Cutting a C₁₄H₁₄ cation with one hexagon into fragments: lower bounds in the Hubbard model

The neutral parent is C₁₄H₁₄, with the SMILES C=CC=Cc1cc(C=C)cc(C=C)c1. Its 14 carbons, numbered in that order, have one π orbital each, and the 14 bonds are 1–2–…–9, 10–11–12–13, 5–14, 7–10 and 11–14. The Hamiltonian is H = −t Σ hᵢⱼ + U Σ nᵢ↑nᵢ↓, where hᵢⱼ = Σσ (c†ᵢσ cⱼσ + h.c.) hops along a bond. Here t = 1 and U = 6, so energies are in units of t.

We bound E₀, the lowest energy of this finite lattice model with 13 π electrons, using interacting pieces of at most six atoms.

Bounds are rounded outwards (lower ones down, upper ones up, after a tiny safety margin that can shift even round values). Gaps and percentages come from the printed numbers.

From above, the best determinant found gives −5.470 and a matrix-product state of bond dimension 200 gives E₀ ≤ −7.379, with a hopping energy of −11.6. For a lower bound, put xᵢ = nᵢ − 1 and qᵢ = xᵢ²/2. Since Σxᵢ = −1, the on-site terms equal 6Σqᵢ − 3, and any multiple μ(Σxᵢ + 1) can be subtracted. If H is cut into pieces, E₀ is at least the sum of their lowest eigenvalues, each taken over all electron numbers N and spins S (Anderson's bound).

Start with the bonds. Each term is shared equally among those of the 14 pieces that contain it. Here μ = −3. Like pieces share a row.

piece | how many | N, S | energy ≥
−h₁₂ + 6q₁ + 3q₂ + 3x₁ + (3/2)x₂ | 3 | 1, 1/2 | −1.001
−h₂₃ + 3(q₂ + q₃) + (3/2)(x₂ + x₃) | 2 | 1, 1/2 or 2, 0 | −1.001
−h₄₅ + 3q₄ + 2q₅ + (3/2)x₄ + x₅ | 9 | 2, 0 | −1.125

So E₀ ≥ −3×1.001 − 2×1.001 − 9×1.125 = −15.130. The pieces' ground states disagree: ⟨q₈⟩ is 0.122 in {7, 8} but 0.250 in {8, 9} (the symmetry-averaged trial state has 0.068). Moving a little of a term to the piece where it contributes the higher energy raises the sum.

The next table tunes the shares, then adds a free-electron piece that spans the whole graph (its minimum is −Σ|one-electron levels|), and then lets overlapping pieces trade terms Sᵢ·Sⱼ, xᵢxⱼ and longer hops that cancel in the sum. Each entry has its own tuned μ. A piece that lies inside a larger one is dropped. A linking piece is a bond that those rings miss, with its neighbours if that makes at most six.

pieces | how many | atoms in each | equal | tuned | free piece | trades | gap/hopping energy | seconds
bonds | 14 | 2 | −14.79 | −14.74 | −12.76 | −12.76 | 46% | 1.9
stars (an atom and its neighbours) | 11 | 3–4 | −9.81 | −8.82 | −8.82 | −8.81 | 12% | 3.3
connected triples | 17 | 3 | −10.62 | −9.76 | −9.76 | −9.65 | 20% | 3.8
hexagons with linking pieces | 6 | 4–6 | −8.79 | −8.14 | −8.14 | −8.00 | 5.4% | 8.1
connected sets of four | 23 | 4 | −10.13 | −8.64 | −8.64 | −8.49 | 9.6% | 7.8
bonds with all their neighbours | 11 | 4–5 | −9.60 | −8.27 | −8.27 | −8.19 | 7.0% | 8.8

For the hexagons with linking pieces, the three steps remove 46%, 0% and 10% of the equal shares' gap.

Here is a whole certificate on the hexagons with linking pieces, with the shares from the column “tuned” rounded. Here μ = −1.7, which leaves a constant of −1.3. One piece is left with no terms. Copies are images under the symmetry (6↔14, 7↔11, 8↔12, 9↔13). A piece's slack is its mean in the symmetry-averaged trial state less its bound.

piece | copies | N, S | energy ≥ | slack
−(h₁₂ + h₂₃) − 0.5h₃₄ + 6(q₁ + q₂) + 4.7q₃ + 1.5q₄ + 1.7(x₁ + x₂) + 1.3x₃ + 0.7x₄ | 1 | 3, 1/2 | −1.208 | 0.081
−0.5h₃₄ − h₄₅ − 0.6(h₅₆ + h₅,₁₄) + 1.3q₃ + 4.5(q₄ + q₅) + 1.5(q₆ + q₁₄) + 0.4(x₃ + x₆ + x₁₄) + x₄ + 1.2x₅ | 1 | 5, 1/2 | −1.383 | 0.281
−0.4(h₅₆ + h₅,₁₄ + h₆₇ + h₁₁,₁₄) − 0.5(h₇,₁₀ + h₁₀,₁₁) + 1.5q₅ + 2.8(q₆ + q₁₄) + 1.8(q₇ + q₁₁) + 3q₁₀ + 0.5x₅ + 0.8(x₆ + x₁₄) + 0.6(x₇ + x₁₁) + 0.9x₁₀ | 1 | 5, 1/2 | −1.317 | 0.206
−0.6h₆₇ − (h₇₈ + h₈₉) − 0.5h₇,₁₀ + 1.7q₆ + 4.2q₇ + 6(q₈ + q₉) + 1.5q₁₀ + 0.5x₆ + 1.1x₇ + 1.7(x₈ + x₉) + 0.4x₁₀ | 2 | 5, 1/2 | −1.495 | 0.125

So E₀ ≥ −1.3 − 1.208 − 1.383 − 1.317 − 2×1.495 = −8.198. The slacks of all copies add up to 0.818, which is this certificate's gap up to rounding, and 34% of that lies in the piece on {3, 4, 5, 6, 14}. The best entry in the table of all the cuts gives −8.00 ≤ E₀ ≤ −7.379.